Delsarte–Yudin bounds for 11 particles on the sphere S⁴ with the flat-topped repulsion exp(−(r/1.5)⁸)

N = 11 classical particles lie on the unit sphere in ℝ⁵, and r is the chord between two. The energy E sums exp(−(r/1.5)⁸) over all 55 pairs, and E₀ is its minimum. Particles may coincide.

Bounds are rounded outwards (lower ones down, upper ones up). Gaps and the slack on the trial come from the printed bounds.

Write exp(−(r/1.5)⁸) as f(t), with t = x·y = 1 − r²/2. The zonal polynomials of S⁴ are P₁ = t, P₂ = (5t² − 1)/4, P₃ = (7t³ − 3t)/4, P₄ = (21t⁴ − 14t² + 1)/8, P₅ = (33t⁵ − 30t³ + 5t)/8, … By the addition theorem, each structure factor S_k = 1 + (2/11) Σ_pairs P_k(t) is a sum of squares. For h = Σ c_k P_k,
E = 60.5 c₀ − 5.5 h(1) + Σ_pairs (f − h) + 5.5 Σ_(k≥1) c_k S_k,
so E₀ ≥ 60.5 c₀ − 5.5 h(1) if h ≤ f and c₁, c₂, … ≥ 0. Numerically f = 0.514 + 0.801 P₁ − 0.0390 P₂ − 0.462 P₃ + 0.0508 P₄ + 0.222 P₅ − 0.0439 P₆ + … The negative P₂ term rules out h = f.

Linear programs find h, and interval arithmetic proves h ≤ f. The dual optimum (uncertified) gives a particle w partners at each contact point t, and its first negative S_k shows the least degree worth trying next.
degree | t (w) with w ≥ 0.01 | f(t) | lower bound | next S_k ≤ −0.002 (k ≤ 20) | seconds
1 | −0.391 (7.9), 1 (2.1) | 0.097, 1 | 15.707 | – | 0.01

The best of 300 descents puts the particles on 4 sites, to within r = 0.02: 3 sites holding 3 and 1 site holding 2. Pairs of sites lie at t = −0.370 (×3), −0.294 (×3). Its S_k start 0.038, 2.0, 4.3, 2.5, 2.2, 3.4. Its verified energy gives 15.707 ≤ E₀ ≤ 16.115. Random positions average 28.27, so the correlation energy (the amount that the upper bound saves) is 12.16. Relative to the correlation energy, the gap is 3.4% at degree 1.

A short certificate is exactly
h = 0.3503 + 0.649 P₁,
with h ≤ f proved on 9 subintervals. It has h(1) = 0.9993 against f(1) = 1, so E₀ ≥ 15.697. Its slack on the trial is 0.418. From unrounded values, S₁ supplies 32.4% of that. The table shares out the rest, assigning the trial's pairs to the nearest local minimum of f − h.
t | P₁ | f | h | pairs | share of slack
−0.391 | −0.391 | 0.0966 | 0.0965 | 45 | 65.9%
1 | 1 | 1.0000 | 0.9993 | 10 | 1.7%

The same h gives E₀ ≥ 0.17515N² − 0.49965N for every N.
N | lower | trial's sites × occupancy | upper
9 | 9.690 | 1×3 + 3×2 | 10.073
10 | 12.518 | 2×3 + 2×2 | 12.985
11 | 15.697 | 3×3 + 1×2 | 16.115
12 | 19.225 | 4×3 | 19.508
13 | 23.104 | 1×4 + 3×3 | 23.655

Must particles come close? If all pairs have r ≥ r₀, h ≤ f is only needed there, and degree 20 gives E ≥ 15.858 for r₀ = 0.2, E ≥ 16.051 for r₀ = 0.3 and E ≥ 16.329 for r₀ = 0.4. The last exceeds the upper bound, so every ground state has a pair with r < 0.4.